The 5gδ level of SN²²⁺ at R = 1.5 bohr

An electron in ℝ³ has H = −½Δ − 16/r_A − 7/r_B in atomic units, with A and B fixed 1.5 apart. In ξ = (r_A+r_B)/1.5 and η = (r_B−r_A)/1.5, 5gδ has axial angular momentum m = 2, no node in ξ and 2 nodes in η. We enclose the 5gδ eigenvalue E.

Bounds are rounded outwards (lower ones down, upper ones up). Gaps and percentages come from the printed numbers, unless stated otherwise.

At R = 0 the level is the 5g state of charge 23, at −529/50. 3dδ, 4fδ and 5gδ never cross, so at large R they end at −128/9 (n = 3 on A), −8 (n = 4 on A) and −128/25 (n = 5 on A), 5gδ with parabolic numbers n₁ = 0, n₂ = 2.

With E = −(8/9)p², 2r_Ar_B(H−E) splits into
X = −∂(ξ²−1)∂ + 4/(ξ²−1) + p²(ξ²−1) − 34.5ξ on ξ > 1 and Y = −∂(1−η²)∂ + 4/(1−η²) + p²(1−η²) − 13.5η on |η| < 1.
Let α be X's lowest eigenvalue, and β Y's third. Both grow with p, and they cancel at the p of 5gδ. So any p and λ with α ≥ λ ≥ −β prove E ≥ −(8/9)p², and the reverse inequalities prove the reverse.

For a lower bound take p = 3.48 and λ = −27.4, and put ν = 34.5/2p = 575/116 and x = 6.96(ξ−1). Expand in Laguerre functions, f = x e^(−x/2) Σ cₖLₖ⁽²⁾(x), whose squared norms go as the binomials C(k+2,2). X is the diagonal 13.92(k+3/2) − ν(ν−1) − 34.5, plus D†D with D = x d/dx + x/2 − 459/116, minus 13.92/(x+13.92). D†D is a sum of squares that link neighbouring k. The last term is −1 plus more squares, since f²x/(x+13.92) is the minimum of (f−d)² + xd²/13.92 over a second series d with coefficients dₖ. Dropping the squares that reach k ≥ 3 can only lower X + 27.4. It leaves a diagonal tail ≥ 34.9 and this form, exact in the proof and rounded here:
−6.834c₀² + 21.26c₁² + 126.0c₂² + (2.957c₀ + 3c₁)² + 3(1.957c₁ + 4c₂)² + (c₀ − d₀)² + 3(c₁ − d₁)² + 6(c₂ − d₂)² + 0.2155(d₀ − d₁)² + 0.8621(d₁ − d₂)².
Gaussian elimination, here and below on the exact form, gives the pivots 1.22 (d₀), 2.09 (c₀), 4.02 (d₁), 5.78 (c₁), 6.64 (d₂), 82.2 (c₂). Each negative one counts an eigenvalue under λ, and with no negative pivot, α ≥ −27.4.

On series Σ (2l+1)uₗPₗ⁽²⁾(η) of associated Legendre functions, Y − 27.4 has the form Σ C(l+2,4)[(2l+1)(l²+l−40.9)uₗ² + 13.5(l+3)(uₗ−uₗ₊₁)² + 12.1104(l+3)(l+4)(uₗ−uₗ₊₂)²/(2l+3)]. Dropping the squares that reach l ≥ 8 leaves a tail ≥ 31.1 and this symmetric 6×6 band matrix:
l | diagonal | to l+1 | to l+2 | pivot
2 | −55.10 | −67.5 | −51.90 | −55.1
3 | −256.4 | −405 | −282.6 | −174
4 | −22.30 | −1418 | −924.8 | 698
5 | 3631 | −3780 | −2348 | 3025
6 | 14211 | −8505 | – | 4973
7 | 39392 | – | – | 7020
With 2 negative pivots, β ≥ 27.4 and E ≥ −(8/9)(3.48)² ≥ −10.77.

For an upper bound keep every square, but set the coefficients with k ≥ 3 or l ≥ 8 to zero, which can only raise α and β. At p = 3.43, λ = −27.9 and ν = 1725/343, X + 27.9 gives
−7.283c₀² + 19.31c₁² + 120.9c₂² + (3.029c₀ + 3c₁)² + 3(2.029c₁ + 4c₂)² + 6(1.029c₂)² + (c₀ − d₀)² + 3(c₁ − d₁)² + 6(c₂ − d₂)² + 0.2187(d₀ − d₁)² + 0.8746(d₁ − d₂)² + 2.187d₂²,
which is about −8.8 at (d₀, c₀, d₁, c₁, d₂, c₂) = (19, 24, −3, −6, 0, 1), so α < −27.9. Y − 27.9 gives Σ C(l+2,4)[(2l+1)(l²+l−41.4)uₗ² + 13.5(l+3)(uₗ−uₗ₊₁)² + 11.7649(l+3)(l+4)(uₗ−uₗ₊₂)²/(2l+3)]:
l | diagonal | to l+1 | to l+2 | pivot
2 | −59.08 | −67.5 | −50.42 | −59.1
3 | −282.0 | −405 | −274.5 | −205
4 | −117.7 | −1418 | −898.4 | 514
5 | 3364 | −3780 | −2281 | 1970
6 | 18671 | −8505 | – | 2063
7 | 64981 | – | – | −43914
With 3 negative pivots, β < 27.9 and E < −10.45.

Keeping N Laguerre and L Legendre terms, and tuning p, gives these bounds on E. The spreads are the distances between the two bounds on α, and on β, at the true p.
N | L | α spread | β spread | lower | upper | gap/(−E) | time
0 | 0 | – | – | −30.0 | none | – | 6 ms
2 | 4 | 0.7 | 4 | −11.9 | −10.1 | 17% | 7 ms
3 | 6 | 0.006 | 0.5 | −10.69 | −10.49 | 1.9% | 8 ms
3 | 8 | 0.006 | 0.003 | −10.5049 | −10.5017 | 0.030% | 8 ms
4 | 10 | 1×10⁻⁸ | 7×10⁻⁶ | −10.5022939 | −10.5022914 | 2.4×10⁻⁵% | 9 ms
4 | 12 | 1×10⁻⁸ | 6×10⁻⁹ | −10.5022914978 | −10.5022914917 | 5.8×10⁻⁸% | 9 ms
The first row, with no squares, solves 6p + 17.25/p − 297.5625/p² = 29. With long cuts but one whole group of squares omitted, the bound is −16.7 without 13.5(1−η) (59% too low), −14.9 without p²(1−η²) (42% too low), −12.6 without D†D (20% too low) and −10.586 without the differences of the dₖ (0.80% too low).

Uncertified, the eigenfunctions of X and Y for 5gδ have ⟨ξ⟩ = 1.676, ⟨ξ²⟩ = 2.939, ⟨η⟩ = −0.108 and ⟨η²⟩ = 0.372. So ⟨1/r_A⟩ = (4/3)(1.676 − 0.108)/(2.939 − 0.372) = 0.814, ⟨1/r_B⟩ = (4/3)(1.676 + 0.108)/(2.939 − 0.372) = 0.927. Their unrounded values give ⟨−½Δ⟩ = 9.01 and, by the virial theorem, dE/dR = 1.0.

Changing the number of η nodes from 2, cuts that reach a gap of 0.01% before rounding give:
level | ξ, η nodes | p | N | L | E
3dδ | 0, 0 | 4.6 | 3 | 8 | [−18.691, −18.690]
4fδ | 0, 1 | 3.9 | 3 | 8 | [−13.256, −13.254]
5gδ | 0, 2 | 3.4 | 4 | 9 | [−10.503, −10.502]
6hδ | 0, 3 | 3.0 | 4 | 9 | [−7.7558, −7.7554]
7iδ | 0, 4 | 2.5 | 5 | 9 | [−5.6528, −5.6522]